Sharing out the kinetic energy in LiH₅⁷⁺ as a piece of the face-centred cubic lattice

Nuclei 1–6, of charges 1, 1, 1, 1, 1, 3, are fixed at (0,0,0), (0,0,2), (0,1,1), (1,0,1), (1,1,2) and (2,2,2), in units of 0.8/√2. An electron in ℝ³, at distances r₁, …, r₆ from them, has H = −½Δ − 1/r₁ − … − 1/r₅ − 3/r₆ in atomic units. How well do fragments of fewer than 6 nuclei bound its ground energy E from below?

Bounds are rounded outwards (lower ones down, upper ones up). Gaps, and the percentages of them closed, come from the printed bounds.

The point group Cs makes the sites within {3,4} equivalent. The distances are
site | to 1 | to 2 | to 3 | to 4 | to 5 | to 6
1 | 0 | 1.13 | 0.8 | 0.8 | 1.39 | 1.96
2 | 1.13 | 0 | 0.8 | 0.8 | 0.8 | 1.6
3 | 0.8 | 0.8 | 0 | 0.8 | 0.8 | 1.39
5 | 1.39 | 0.8 | 0.8 | 0.8 | 0 | 0.8
6 | 1.96 | 1.6 | 1.39 | 1.39 | 0.8 | 0

If H is an average of Hamiltonians with charges on fewer sites, E is at least the average of their ground energies, since H's ground state is a trial state for each of these fragments. If each fragment's weight is shared among its images under Cs, it's enough to match the total charges 1 on {1}, 1 on {2}, 2 on {3,4}, 1 on {5} and 3 on {6}. Single atoms do best with charge 8 each and the weights 1/8, 1/8, 1/4, 1/8 and 3/8, which gives E ≥ −32. For more sites, a search with linear programs picks weights, and charges in steps of 0.5. Beyond pairs it skips some sets of sites, favouring the most spread out. Pairs are certified in spheroidal coordinates, larger fragments by Birman–Schwinger.

With nearest-neighbour pairs:
−½Δ − 5/r₁ − 5/r₃ (sites 0.8 apart) ≥ −19.91, weight 1/5
−½Δ − 5/r₂ − 5/r₃ (sites 0.8 apart) ≥ −19.91, weight 1/5
−½Δ − 1.5/r₅ − 5/r₆ (sites 0.8 apart) ≥ −14.40, weight 2/5
−½Δ − 2/r₅ − 5/r₆ ≥ −15.05, weight 1/5
The charges add up: (1/5)(5) = 1 on {1}; (1/5)(5) = 1 on {2}; (1/5)(5) + (1/5)(5) = 2 on {3,4}; (2/5)(1.5) + (1/5)(2) = 1 on {5}; (2/5)(5) + (1/5)(5) = 3 on {6}. So E ≥ −(1/5)(19.91) − (1/5)(19.91) − (2/5)(14.40) − (1/5)(15.05) ≥ −16.74.

With all pairs:
−½Δ − 4/r₁ − 4/r₅ (sites 1.39 apart) ≥ −11.16, weight 1/4
−½Δ − 4/r₂ − 4/r₆ (sites 1.6 apart) ≥ −10.65, weight 1/4
−½Δ − 4/r₃ − 4/r₆ (sites 1.39 apart) ≥ −11.16, weight 1/2
The charges add up: (1/4)(4) = 1 on {1}; (1/4)(4) = 1 on {2}; (1/2)(4) = 2 on {3,4}; (1/4)(4) = 1 on {5}; (1/4)(4) + (1/2)(4) = 3 on {6}. So E ≥ −(1/4)(11.16) − (1/4)(10.65) − (1/2)(11.16) ≥ −11.04.

With triples:
−½Δ − 3.5/r₁ − 2.5/r₅ − 3/r₆ (sites 1.39, 1.96, 0.8 apart) ≥ −10.24, weight 2/7
−½Δ − 2.5/r₂ − 2/r₃ − 3/r₆ (sites 0.8, 1.6, 1.39 apart) ≥ −8.17, weight 8/35
−½Δ − 3/r₂ − 2/r₅ − 3/r₆ (sites 0.8, 1.6, 0.8 apart) ≥ −9.91, weight 1/7
−½Δ − 2/r₃ − 2.5/r₄ − 3/r₆ (sites 0.8, 1.39, 1.39 apart) ≥ −8.46, weight 12/35
The charges add up: (2/7)(3.5) = 1 on {1}; (8/35)(2.5) + (1/7)(3) = 1 on {2}; (8/35)(2) + (12/35)(4.5) = 2 on {3,4}; (2/7)(2.5) + (1/7)(2) = 1 on {5}; (2/7)(3) + (8/35)(3) + (1/7)(3) + (12/35)(3) = 3 on {6}. So E ≥ −(2/7)(10.24) − (8/35)(8.17) − (1/7)(9.91) − (12/35)(8.46) ≥ −9.11.

With quadruples:
−½Δ − 2.5/r₁ − 2/r₂ − 1/r₅ − 3/r₆ (sites 1.13, 1.39, 1.96, 0.8, 1.6, 0.8 apart) ≥ −8.64, weight 1/5
−½Δ − 2.5/r₁ − 2/r₂ − 1.5/r₅ − 3/r₆ ≥ −9.45, weight 1/5
−½Δ − 1.5/r₂ − 1.5/r₃ − 1.5/r₄ − 3/r₆ (sites 0.8, 0.8, 1.6, 0.8, 1.39, 1.39 apart) ≥ −7.97, weight 1/10
−½Δ − 2/r₂ − 1.5/r₃ − 1/r₅ − 3/r₆ (sites 0.8, 0.8, 1.6, 0.8, 1.39, 0.8 apart) ≥ −8.49, weight 1/40
−½Δ − 1.5/r₃ − 2/r₄ − 1/r₅ − 3/r₆ (sites 0.8, 0.8, 1.39, 0.8, 1.39, 0.8 apart) ≥ −8.73, weight 19/40
The charges add up: (1/5)(2.5) + (1/5)(2.5) = 1 on {1}; (1/5)(2) + (1/5)(2) + (1/10)(1.5) + (1/40)(2) = 1 on {2}; (1/10)(3) + (1/40)(1.5) + (19/40)(3.5) = 2 on {3,4}; (1/5)(1) + (1/5)(1.5) + (1/40)(1) + (19/40)(1) = 1 on {5}; (1/5)(3) + (1/5)(3) + (1/10)(3) + (1/40)(3) + (19/40)(3) = 3 on {6}. So E ≥ −(1/5)(8.64) − (1/5)(9.45) − (1/10)(7.97) − (1/40)(8.49) − (19/40)(8.73) ≥ −8.78.

All 6 nuclei together, with 10 Sturmian shells each, give −8.712 ≤ E ≤ −8.622 in 1.8 s. Gaps are measured from −8.622.
fragments | site sets tried | lower | gap/(−E) | previous gap closed | added time
atoms | 5 | −32 | 271% | – | –
nearest-neighbour pairs | 6 | −16.74 | 94% | 65% | 0.4 s
all pairs | 11 | −11.04 | 28% | 70% | 0.2 s
triples | 9 | −9.11 | 5.7% | 80% | 24 s
quadruples | 7 | −8.78 | 1.8% | 68% | 32 s
About 19% of the last gap is slack in the fragments' own floors, judging by uncertified energies.

By weight, the chosen pairs are 1.44 apart, against 1.07 over all 15 pairs. Searching again without one pair and its equivalents takes −11.04 to −12.26 for {3,6}, −11.64 for {2,6} and −11.51 for {1,5}. The pair bound lets each fragment choose its own state, with these uncertified moments:
state | ⟨−½Δ⟩ | ⟨1/r⟩ at 1 | ⟨1/r⟩ at 2 | ⟨1/r⟩ at 3,4 | ⟨1/r⟩ at 5 | ⟨1/r⟩ at 6
{1,5}, charges 4, 4 | 7.20 | 2.29 | – | – | 2.29 | –
{2,6}, charges 4, 4 | 7.45 | – | 2.26 | – | – | 2.26
{3,6}, charges 4, 4 | 7.20 | – | – | 2.29 | – | 2.29
all 6 | 3.8 | 0.631 | 0.826 | 0.959 | 1.59 | 2.50
On average they pay 7.26 of kinetic energy for 18.3 of attraction, where the real state pays 3.8 for 12.4.

The nuclei repel by at least 23.09, so the −16.74 from nearest-neighbour pairs, unlike the atoms' bound, puts this geometry above −4.5, the energy of Li²⁺ and 5 distant bare nuclei.